Ground-state bootstrap of two coupled Kerr oscillators with one-photon driving

Bosonic modes a and b have, with no cut-off on the number of quanta,
  H = a†²a² − 2a†a + (a† + a) + 0.5b†²b² − b†b + (a†b + b†a) + 0.25(a†²b + b†a²).
Bound its lowest eigenvalue E₀ on both sides.

Bounds, including derived ones, are rounded outwards (lower ones down, upper ones up). Widths and growth factors come from the printed numbers, and keep two significant digits.

Means are taken in a ground state, averaged over complex conjugation, so they are real. The equations of motion are
  [a, H] = 2a†a² + 0.5a†b − 2a + b + 1
  [b, H] = b†b² + 0.25a² + a − b
Stationarity, ⟨[O, H]⟩ = 0, gives
  O = a: 2⟨a†a²⟩ + 0.5⟨b†a⟩ − 2⟨a⟩ + ⟨b⟩ + 1 = 0
  O = b: ⟨b†b²⟩ + 0.25⟨a²⟩ + ⟨a⟩ − ⟨b⟩ = 0
  O = a²: 4⟨a†a³⟩ + ⟨a†ab⟩ − 2⟨a²⟩ + 2⟨ab⟩ + 2⟨a⟩ + 0.5⟨b⟩ = 0
  O = a†b: −2⟨a†b†a²⟩ + ⟨b†²ab⟩ + 0.25⟨a†a²⟩ − 0.5⟨b†ab⟩ + ⟨a†a⟩ + ⟨b†a⟩ − ⟨b†b⟩ − ⟨b⟩ = 0
  O = ab: 2⟨a†a²b⟩ + ⟨b†ab²⟩ + 0.25⟨a³⟩ + 0.5⟨b†²a⟩ + ⟨a²⟩ − 3⟨ab⟩ + ⟨b²⟩ + ⟨b⟩ = 0
No operator lowers the ground energy, so ⟨O†[H, O]⟩ ≥ 0:
  O = a: −2⟨a†²a²⟩ − 0.5⟨b†a²⟩ + 2⟨a†a⟩ − ⟨b†a⟩ − ⟨a⟩ ≥ 0
  O = a†: 2⟨a†²a²⟩ + 0.5⟨b†a²⟩ + 2⟨a†a⟩ + ⟨b†a⟩ + ⟨a⟩ − 2 ≥ 0
  O = b: −⟨b†²b²⟩ − 0.25⟨b†a²⟩ − ⟨b†a⟩ + ⟨b†b⟩ ≥ 0
  O = b†: ⟨b†²b²⟩ + 0.25⟨b†a²⟩ + ⟨b†a⟩ + ⟨b†b⟩ − 1 ≥ 0
  O = a†a: −⟨b†a²⟩ − ⟨b†a⟩ − ⟨a⟩ ≥ 0
  O = a†b: 2⟨a†²b†a²b⟩ − ⟨a†b†²ab²⟩ − 0.25⟨a†b†a³⟩ + 0.5⟨b†²a²b⟩ − ⟨a†b†a²⟩ + 3⟨a†b†ab⟩ + ⟨b†²ab⟩ − ⟨b†²b²⟩ − 0.25⟨b†a²⟩ + ⟨b†ab⟩ − ⟨b†a⟩ − ⟨b†b⟩ ≥ 0

For a short certificate, H equals −7.95 + v†Gv, where the positive pivots of G's Gaussian elimination show that it is a sum of squares:
  v = (a², b†b, a†a, b, a, b†, a†, 1), G = [0.108, 0, 0, 0.25, 0.303, 0, 0, 0.009; 0, 0.5, 0, 0.106, 0.049, −0.106, −0.049, −1.16; 0, 0, 0.892, −0.134, −0.449, 0.134, 0.146, −2.12; 0.25, 0.106, −0.134, 0.7605, 0.947, 0, 0.0266, 0.157; 0.303, 0.049, −0.449, 0.947, 1.2899, −0.0266, −0.009, 1.06; 0, −0.106, 0.134, 0, −0.0266, 0.0595, 0.053, −0.051; 0, −0.049, 0.146, 0.0266, −0.009, 0.053, 0.0581, −0.206; 0.009, −1.16, −2.12, 0.157, 1.06, −0.051, −0.206, 7.8324], pivots ≈ 0.11, 0.50, 0.89, 0.14, 0.0068, 0.0039, 0.0022, 0.068
So E₀ ≥ −7.95.

By themselves, squares O†O with O above degree 2 add nothing, since their leading terms can't cancel. They count in the rows that impose both ⟨O†O⟩ ≥ 0 and ⟨O†[H, O]⟩ ≥ 0. The table has the least and greatest ⟨H⟩ that the constraints allow, for all O up to a degree, from exactly checked semidefinite duals. The width between them is relative to 1.67, the best upper bound's gain over the best coherent state, whose energy is about −5.681.

constraints | free moments | lower | upper | width | seconds
squares only | 37 | −7.400 | none | — | 0.05
both, degree 2 | 55 | −7.399 | −3.72 | 2.2 | 0.1
both, degree 3 | 126 | −7.35632 | −7.23 | 0.076 | 2
both, degree 4 | 236 | −7.35598519 | −7.35579 | 1.2×10⁻⁴ | 25

A trial state with 30 oscillator states a mode gives E₀ ≤ −7.35598474. With constraints left out at degree 3, each bound's distance from the opposite end of the best interval, [−7.35598519, −7.35598474], grows by the factor in brackets:

restriction | lower | upper
O above degree 2 only annihilates | −7.393 (×110) | −4.03 (×26)
O above degree 2 has at most one creation operator | −7.367 (×33) | −4.58 (×22)
no O above degree 2 mixes modes | −7.371 (×45) | −5.08 (×18)
⟨O†[H, O]⟩ ≥ 0 only to degree 2, stationarity kept | −7.3587 (×8.1) | −4.69 (×21)
⟨O†O⟩ only to degree 2 | −7.388 (×95) | −6.71 (×5.1)

With ⟨H⟩ at most the trial state's energy, the constraints bound other means, beside uncertified values.

mean of | certified at degree 3 | an optimum with squares only
a†a | [1.9881, 1.9897] | 2.01
b†b | [2.1055, 2.1074] | 2.12
a†²a² | [2.5020, 2.5064] | 2.50
a† + a | [−2.3464, −2.3431] | −2.27
a†² + a² | [1.4686, 1.4728] | 1.36
a†b + b†a | [−3.6431, −3.6397] | −3.63
a†b† + ab | [−2.4626, −2.4577] | −2.30
a†b†ab | [3.9421, 3.9483] | 4.03

The best coherent state, rounded to a = −1.3 and b = 1.3, gives E₀ ≤ −5.667. The ratio ⟨a†²a²⟩/⟨a†a⟩² is in [0.6319, 0.6342], so the number distribution is narrower than Poisson's. The variance of a + a† is in [0.939, 0.963], below the vacuum's 1. The covariance of a†a and b†b is negative, in [−0.251, −0.237].